Weighted clusters for the spin-1/2 XY model on the triangular kagome lattice, J = (1, 1), Δ = 0

Spins 1/2 sit on the infinite triangular kagome lattice (a kagome lattice with a small triangle set into each triangle). Its 2D cell has nine sites (A1 to A3, B1 to B6), and B5(0,−1) is B5 shifted by (0,−1) cells. Each cell's 18 bonds form two symmetry classes:
class 1, J₁ = 1: A1–B1, A1–B3, A1–B5(0,−1), A1–B6(0,−1), A2–B1, A2–B2, A2–B4, A2–B5, A3–B2, A3–B3, A3–B4(−1,0), A3–B6(−1,0) (making a connected net)
class 2, J₂ = 1: B1–B2, B1–B3, B2–B3, B4–B5, B4–B6, B5–B6 (making triangles)
H = Σ J (SˣᵢSˣⱼ + SʸᵢSʸⱼ + Δ SᶻᵢSᶻⱼ) counts each bond once, with Δ = 0 and ħ = 1. Bound the ground-state energy per site, e.

Bounds are rounded outwards (lower ones down, upper ones up), and a tiny safety margin can shift even round values. Gaps and percentages come from the printed numbers.

Let t₁, t₂ be the means of ⟨SˣSˣ + SʸSʸ⟩ over each class and z₁, z₂ those of ⟨SᶻSᶻ⟩ over each class. Then e = (4/3)t₁ + (2/3)t₂. One bond splits by its total Sᶻ, with levels −0.5, 0.5, 0. Term by term, e ≥ −2 × 0.5 = −1.0000.

Any state bounds e from above. These repeat a unit along the given cell vectors, perhaps with commuting or disjoint gates on top, so that interval arithmetic can evaluate them on the infinite lattice.
optimized unit | repeated by | e ≤
27 unentangled spins | (1,0) (1,−3) | −0.2409
27 spins with 54 commuting gates exp(−iθSᶻSᶻ), one a bond, in local axes | (1,0) (1,−3) | −0.2721
one 15-site and one 12-site cluster | (1,0) (1,−3) | −0.2915
one 10-site and one 8-site cluster joined by three 4-site gates | (1,0) (1,−2) | −0.2967

For Anderson's cluster bound, spread one cell's total couplings, 12 for t₁, 6 for t₂, 0 for z₁ and 0 for z₂, over the matching terms in a cluster, to make an operator W. Averaged over its symmetry copies, ⟨W⟩ = 9e in the ground state, so e ≥ λ/9 for its lowest eigenvalue λ. The weights can be tuned, and other terms added with weights that cancel over equivalent places, since neither changes that average. These are six of 50 clusters tried with tuned weights, each the best trade-off of bound and simplicity in its size range, except IV, picked as a weaker contrast:
I, a triangle: A2, B1, B2
II, A1 with its four neighbours and two further sites: A1, B1, B3, B5(0,−1), B6(0,−1), B2, A2
III, B1 with its four neighbours and four further sites: B1, B2, B3, A3, B4(−1,0), B6(−1,0), B5(−1,0), A1, A2
IV, A1 with its four neighbours and four further sites: A1, B1, B3, B5(0,−1), B6(0,−1), A2, A3, A2(0,−1), A3(1,−1)
V, a class-2 triangle with its three neighbours and six further sites: B1, B2, B3, A1, A2, A3, B4, B5, B4(−1,0), B5(0,−1), B6(−1,0), B6(0,−1)
VI, B1 with its four neighbours and nine further sites: B1, B2, B3, A3, A1, A2, B4, B6(0,−1), B5, B5(0,−1), B6, B4(0,−1), B4(−1,0), B6(−1,0)

The table has certified lower bounds on e, with the number of free weights in brackets. The gap is from a row's best bound to the best trial state's energy, relative to that energy's magnitude, 0.2967.
cluster | sites | bonds by class | equal weights | tuned weights | added pair terms | added four-site terms | gap | seconds
I | 3 | 2+1 | −0.3334 | none free | none free | not run | 12% | <0.1
II | 7 | 6+4 | −0.3731 | −0.3238 (16) | −0.3220 (24) | −0.3176 (125) | 7.0% | 0.9
III | 9 | 8+6 | −0.3933 | −0.3183 (12) | −0.3154 (20) | not run | 6.3% | 0.5
IV | 9 | 8+2 | −0.4886 | −0.3334 (2) | −0.3334 (4) | −0.3334 (7) | 12% | 0.7
V | 12 | 12+6 | −0.3334 | −0.3143 (4) | none free | not run | 5.9% | 1
VI | 14 | 12+10 | −0.3829 | −0.3137 (20) | −0.3127 (64) | not run | 5.4% | 43
On VI, tuned weights close 80% of the gap from −0.3829 and added pair terms 1.2%. The 7 sites of II beat the 9 of IV by 0.0158.

Number the sites of V from 1 to 12. Each row's terms share its weight evenly.
for | terms | equal weight | mean in a ground state of that W | tuned weight
t₁ | 1–4, 1–5, 2–5, 2–6, 3–4, 3–6 | 6 | −0.233 | 8.5
t₁ | 4–10, 4–12, 5–7, 5–8, 6–9, 6–11 | 6 | 0.000 | 3.5
t₂ | 1–2, 1–3, 2–3 | 3 | −0.033 | 4.7
t₂ | 7–8, 9–11, 10–12 | 3 | −0.500 | 1.3
z₁ | 1–4, 1–5, 2–5, 2–6, 3–4, 3–6 | 0 | −0.117 | −0.1
z₁ | 4–10, 4–12, 5–7, 5–8, 6–9, 6–11 | 0 | 0.000 | 0.1
z₂ | 1–2, 1–3, 2–3 | 0 | −0.017 | 0.1
z₂ | 7–8, 9–11, 10–12 | 0 | −0.250 | −0.1
Equal weights let t₂ be −0.500 on 7–8 but −0.033 on the equivalent 1–2. Tuning gives these two terms the weights 0.43 and 1.6, and both means become −0.164 in a mixture of the tuned W's lowest states. For total Sᶻ = 0, 1, 2, 3, 4, W's lowest levels are −2.8297, −2.8174, −2.7329, −2.5564, −2.0706, and no other sector goes below the least of them. With these rounded weights, interval Cholesky factorization proves W ≥ −2.8298, so e ≥ −0.3145. The table's −0.3143 comes from a separate certificate, with the weights tuned to seven decimals.

The best lower bound is the table's entry for VI with added pair terms, whose certificate isn't printed. So −0.3127 ≤ e ≤ −0.2967, which is 0.0558 to 0.0718 below the unentangled state's −0.2409. Diagonalizing 9 sites with periods (1,0) (0,1) gives an uncertified −0.3033.
uncertified mean | optimum of cluster VI | best trial state | difference × coefficient in e
t₁ | −0.1539 | −0.1421 | 0.0157
t₂ | −0.1613 | −0.1610 | 0.0002
z₁ | −0.0657 | −0.0560 | 0.0000
z₂ | −0.0803 | −0.0804 | 0.0000
The last column adds up to 0.0159, which differs from cluster VI's gap of 0.0160 owing to rounding.

Retuning cluster V, without added terms, at other values of Δ gives these bounds, beside its uncertified means:
Δ | e ≥ | t₁ | t₂ | z₁ | z₂
−0.6 | −0.3001 | 0.00 | 0.00 | 0.25 | 0.25
−0.4 | −0.2597 | −0.15 | −0.15 | −0.05 | −0.06
−0.2 | −0.2862 | −0.15 | −0.16 | −0.06 | −0.08
0.2 | −0.3433 | −0.15 | −0.17 | −0.07 | −0.08
0.4 | −0.3728 | −0.15 | −0.17 | −0.07 | −0.08
0.8 | −0.4334 | −0.15 | −0.17 | −0.07 | −0.08
Used as a trial state at another Δ, the original ground state has energy e + ((4/3)z₁ + (2/3)z₂)(Δ), which can't be below that row's bound. Since e ≤ −0.2967, Δ = 0.8 gives (4/3)z₁ + (2/3)z₂ ≥ (−0.4334 + 0.2967)/0.8 ≥ −0.171 and Δ = −0.4 gives (4/3)z₁ + (2/3)z₂ ≤ (−0.2597 + 0.2967)/(−0.4) ≤ −0.092.